Density-matrix bounds for cyanic acid (HOCN) as the C–O bond stretches, (6e, 6o)

The model geometry is planar Cs, with these bond lengths in Å: C–O 1.29; C–N 1.16; O–H 0.96. Angles: O–C–N 180°, H–O–C 112°. From there C–O is set to r = 1.1, 1.29, 1.5, 1.9, 2.2, 2.6 and 3.2 Å, the pieces moving rigidly. At each point H is the Coulomb Hamiltonian of 6 electrons in the 6 natural orbitals of a ¹A′ CASSCF/def2-SVP solution, with 8 inner orbitals (7 a′, 1 a″) kept full. This finite model is defined by its integrals in double precision, and its lower bounds say nothing about the continuum.

Orbitals at 1.29 Å (Cs labels; main atomic weights):
1 (a′): σ(C–O); O 2p 60%, C 2p 20%
2 (a″): π(C–N); N 2p 57%, C 2p 40%
3 (a′): in-plane π(C–N); N 2p 54%, C 2p 45%
4 (a′): in-plane π*(C–N); C 2p 50%, N 2p 46%
5 (a″): π*(C–N); C 2p 52%, N 2p 42%
6 (a′): σ*(C–O); C 2s 32%, O 2p 25%, C 2p 24%

E(r) is H's lowest singlet eigenvalue, in millihartree (mEh) from −167.591 hartree. The correlation energy will mean its depth below the restricted Hartree–Fock solution of H that is reached from Φ, the closed-shell determinant of these orbitals with most weight in that state. How do the lower bounds hold up along this path, and do MP2 or coupled cluster fall below them?

Energy bounds are rounded outwards (lower ones down, upper ones up), and MP2, CCSD and CCSD(T) energies towards E. The bounds' gaps, and the percentages that follow, come from the printed numbers.

⟨H⟩ is linear in the one- and two-electron density matrices (the moments), so its minimum under conditions that every state obeys is a lower bound, here certified in interval arithmetic. The minimizing moments are called the optimum. With annihilators a, occupations n = a†a and their total N, ⟨B†B⟩ ≥ 0 for any linear combination B of monomials aa (D), a†a† (Q) or a†a (G). For aaa (T1) or a†aa (T2), the three-electron terms cancel in ⟨B†B + BB†⟩ ≥ 0. The moments are spin-invariant, and obey the sum rules ⟨X(N − 6)⟩ = ⟨XS_z⟩ = 0 for X = 1 or a†a.

Full CI gives the trial state Ψ (¹A′), which is numerically exact, so the gaps below are the lower bounds' own slack.
r | natural occupations | weight of Φ | correlation energy | E ≤
1.1 Å | 1.99 1.95 1.94 0.06 0.05 0.01 | 0.94 | 86.6 | −30.999
1.29 Å | 1.98 1.94 1.94 0.06 0.06 0.02 | 0.93 | 99.9 | −99.666
1.5 Å | 1.96 1.94 1.93 0.07 0.06 0.04 | 0.92 | 116 | −78.808
1.9 Å | 1.93 1.93 1.83 0.17 0.07 0.07 | 0.85 | 156 | −2.523
2.2 Å | 1.92 1.92 1.63 0.37 0.08 0.08 | 0.75 | 198 | 33.070
2.6 Å | 1.92 1.92 1.36 0.64 0.08 0.08 | 0.62 | 260 | 53.405
3.2 Å | 1.92 1.92 1.13 0.87 0.08 0.08 | 0.51 | 329 | 61.014

Lower bounds, with each gap as a share of the correlation energy:
r | DQ | DQG | DQG+T1 | DQG+T1+T2
1.1 Å | −243 (245%) | −34.85 (4.4%) | −32.792 (2.1%) | −31.627 (0.73%)
1.29 Å | −347 (248%) | −105.44 (5.8%) | −101.82 (2.2%) | −100.416 (0.75%)
1.5 Å | −379 (259%) | −86.56 (6.7%) | −81.52 (2.3%) | −79.670 (0.74%)
1.9 Å | −392 (250%) | −13.84 (7.3%) | −6.10 (2.3%) | −3.601 (0.69%)
2.2 Å | −384 (211%) | 19.23 (7.0%) | 29.33 (1.9%) | 31.874 (0.60%)
2.6 Å | −400 (174%) | 38.31 (5.8%) | 49.71 (1.4%) | 52.067 (0.51%)
3.2 Å | −418 (146%) | 45.94 (4.6%) | 57.49 (1.1%) | 59.567 (0.44%)
mean seconds | 0.08 | 0.1 | 0.2 | 0.9

Next is the DQG optimum, uncertified. An eigenvalue is the least value of a condition's mean square over B with coefficients of norm 1 (– if above −10⁻⁵).
r | DQG gap | largest difference from Ψ's occupations | T1 eigenvalue | T2 eigenvalue | gap closed by T1
1.1 Å | 3.851 | 0.0047 | −0.0023 | −0.0037 | 53%
1.29 Å | 5.774 | 0.0059 | −0.0033 | −0.0044 | 63%
1.5 Å | 7.752 | 0.0076 | −0.0056 | −0.0077 | 65%
1.9 Å | 11.317 | 0.018 | −0.013 | −0.020 | 68%
2.2 Å | 13.84 | 0.027 | −0.017 | −0.027 | 73%
2.6 Å | 15.095 | 0.034 | −0.022 | −0.033 | 76%
3.2 Å | 15.074 | 0.034 | −0.022 | −0.033 | 77%

At 1.29 Å, Ψ has the leading weights |222000⟩ 0.935, |211110⟩ 0.022, |220200⟩ 0.017 (digits are occupations of that point's natural orbitals, in order). The DQG optimum violates T2, for example on orbitals 1 [σ(C–O)], 3 [in-plane π(C–N)], 4 [in-plane π*(C–N)] and 6 [σ*(C–O)]. Take B₁ = a†₄↓a₆↓a₆↑ and B₂ = a†₃↓a₆↑a₁↓ (braces are anticommutators).
rounded mean of | Ψ | DQG
{B₁†, B₁} = (1−n₄↓)n₆↑n₆↓ + n₄↓(1−n₆↑)(1−n₆↓) = n₄↓ − n₄↓n₆↑ − n₄↓n₆↓ + n₆↑n₆↓ | 0.0368 | 0.0389
{B₂†, B₂} = n₁↓(1−n₃↓)n₆↑ + (1−n₁↓)n₃↓(1−n₆↑) | 0.0007 | −0.0002
{B₁†, B₂} = −[n₆↑ + (1−n₆↑)]a†₃↓a†₆↓a₄↓a₁↓ = −a†₃↓a†₆↓a₄↓a₁↓ | −0.0038 | −0.0064
The last column's −0.0002 for B₂ is already impossible, and the cross term makes it worse. For B = B₁ + 4B₂, ⟨B†B + BB†⟩ = 0.0389 − 16×0.0002 − 8×0.0064 = −0.0155, against 0.0176 in Ψ. Alone, this 2×2 block gives E ≥ −105.30, closing 2.4% of the gap.

That optimum also violates T1, for example on orbitals 1 [σ(C–O)], 5 [π*(C–N)] and 6 [σ*(C–O)]. For B = a₆↑a₅↓a₁↑, {B†, B} = n₁↑n₅↓n₆↑ + (1−n₁↑)(1−n₅↓)(1−n₆↑) = 1 − n₁↑ − n₅↓ − n₆↑ + n₁↑n₅↓ + n₁↑n₆↑ + n₅↓n₆↑ has the mean 0.0006 in Ψ, but −0.0011 in that optimum. Alone, this inequality gives E ≥ −105.38, closing 1.0% of the gap.

At 2.6 Å, where the DQG gap is largest in mEh, Ψ has the leading weights |222000⟩ 0.623, |220200⟩ 0.284, |112011⟩ 0.016. The DQG optimum violates T1, for example on orbitals 1 [π(C–N)], 3 [σ(C–O)], 4 [σ*(C–O)] and 6 [π*(C–N)]. Take B₁ = a₄↓a₄↑a₁↑ and B₂ = a₆↓a₄↑a₃↑.
rounded mean of | Ψ | DQG
{B₁†, B₁} = n₁↑n₄↑n₄↓ + (1−n₁↑)(1−n₄↑)(1−n₄↓) = 1 − n₁↑ − n₄↑ − n₄↓ + n₁↑n₄↑ + n₁↑n₄↓ + n₄↑n₄↓ | 0.317 | 0.312
{B₂†, B₂} = n₃↑n₄↑n₆↓ + (1−n₃↑)(1−n₄↑)(1−n₆↓) | 0.014 | 0.000
{B₁†, B₂} = [n₄↑ + (1−n₄↑)]a†₁↑a†₄↓a₆↓a₃↑ = a†₁↑a†₄↓a₆↓a₃↑ | 0.046 | 0.059
In the last column B₂ has a mean square of about zero, which by Cauchy–Schwarz leaves no room for such a cross term. For B = B₁ − 4B₂, ⟨B†B + BB†⟩ = 0.312 + 16×0.000 − 8×0.059 = −0.160, against 0.173 in Ψ. Alone, this 2×2 block gives E ≥ 39.38, closing 7.1% of the gap.

That optimum also violates T2, for example on orbitals 2 [in-plane π(C–N)], 3 [σ(C–O)], 4 [σ*(C–O)] and 5 [in-plane π*(C–N)]. Take B₁ = a†₂↓a₅↑a₃↑ and B₂ = a†₃↓a₄↑a₃↑.
rounded mean of | Ψ | DQG
{B₁†, B₁} = (1−n₂↓)n₃↑n₅↑ + n₂↓(1−n₃↑)(1−n₅↑) = n₂↓ − n₂↓n₃↑ − n₂↓n₅↑ + n₃↑n₅↑ | 0.313 | 0.300
{B₂†, B₂} = n₃↑(1−n₃↓)n₄↑ + (1−n₃↑)n₃↓(1−n₄↑) | 0.018 | 0.004
{B₁†, B₂} = −[n₃↑ + (1−n₃↑)]a†₃↓a†₅↑a₄↑a₂↓ = −a†₃↓a†₅↑a₄↑a₂↓ | −0.046 | −0.059
In the last column the cross term's size exceeds the Cauchy–Schwarz limit √(0.300×0.004) = 0.035. For B = B₁ + 4B₂, ⟨B†B + BB†⟩ = 0.300 + 16×0.004 − 8×0.059 = −0.108, against 0.233 in Ψ. Alone, this 2×2 block gives E ≥ 38.53, closing 1.5% of the gap.

At 3.2 Å, Ψ has the leading weights |222000⟩ 0.513, |220200⟩ 0.391, |121101⟩ 0.014. The DQG optimum violates T1, for example on orbitals 1 [π(C–N)], 3 [σ(C–O)], 4 [σ*(C–O)] and 6 [π*(C–N)]. Take B₁ = a₄↓a₄↑a₁↑ and B₂ = a₆↓a₄↑a₃↑.
rounded mean of | Ψ | DQG
{B₁†, B₁} = n₁↑n₄↑n₄↓ + (1−n₁↑)(1−n₄↑)(1−n₄↓) = 1 − n₁↑ − n₄↑ − n₄↓ + n₁↑n₄↑ + n₁↑n₄↓ + n₄↑n₄↓ | 0.424 | 0.427
{B₂†, B₂} = n₃↑n₄↑n₆↓ + (1−n₃↑)(1−n₄↑)(1−n₆↓) | 0.015 | −0.001
{B₁†, B₂} = [n₄↑ + (1−n₄↑)]a†₁↑a†₄↓a₆↓a₃↑ = a†₁↑a†₄↓a₆↓a₃↑ | −0.054 | −0.066
The last column's −0.001 for B₂ is already impossible, and the cross term makes it worse. For B = B₁ + 4B₂, ⟨B†B + BB†⟩ = 0.427 − 16×0.001 − 8×0.066 = −0.117, against 0.232 in Ψ. Alone, this 2×2 block, the better of two tried, gives E ≥ 46.95, closing 6.7% of the gap.

MP2, CCSD (iterated from the CISD amplitudes) and CCSD(T) are floating-point values for the same H, on the restricted Hartree–Fock solution that Φ relaxes to. A value below a lower bound is marked with the first rung that shows it. A ? means that the printed bounds do not decide. Unmarked values lie above E.
r | HOMO–LUMO gap (hartree) | MP2 | CCSD | CCSD(T)
1.1 Å | 0.82 | −16.5 | −30.24 | −30.36
1.29 Å | 0.82 | −81.6 | −98.76 | −98.88
1.5 Å | 0.82 | −55.1 | −77.79 | −77.92
1.9 Å | 0.56 | 41.2 | −1.66 | −1.82
2.2 Å | 0.44 | 98.8 | 33.29 | 33.069 ?
2.6 Å | 0.34 | 143.6 | 52.34 ? | 51.84 < DQG+T1+T2
3.2 Å | 0.23 | 148.1 | 58.5 < DQG+T1+T2 | 57.1 < DQG+T1
CCSD(T) is below this H's exact energy at 2.6 Å and 3.2 Å, at 3.2 Å by at least 59.567 − 57.1 = 2.467 mEh (0.75% of the correlation energy). CCSD is below this H's exact energy at 3.2 Å, by at least 59.567 − 58.5 = 1.067 mEh (0.32% of the correlation energy).

One point's lower bound and another's upper bound enclose E(3.2 Å) − E(1.29 Å), which the trial energies put at 160.68.
conditions | at least | at most | width over that
DQG | 45.94 − (−99.666) = 145.606 | 61.014 − (−105.44) = 166.454 | 13%
DQG+T1 | 57.49 − (−99.666) = 157.156 | 61.014 − (−101.82) = 162.834 | 3.5%
DQG+T1+T2 | 59.567 − (−99.666) = 159.233 | 61.014 − (−100.416) = 161.43 | 1.4%
DQG proves that 1.29 Å is the lowest of these points in this orbital space, whereas DQ cannot rule out 1.1 Å, 1.5 Å, 1.9 Å, 2.2 Å, 2.6 Å or 3.2 Å.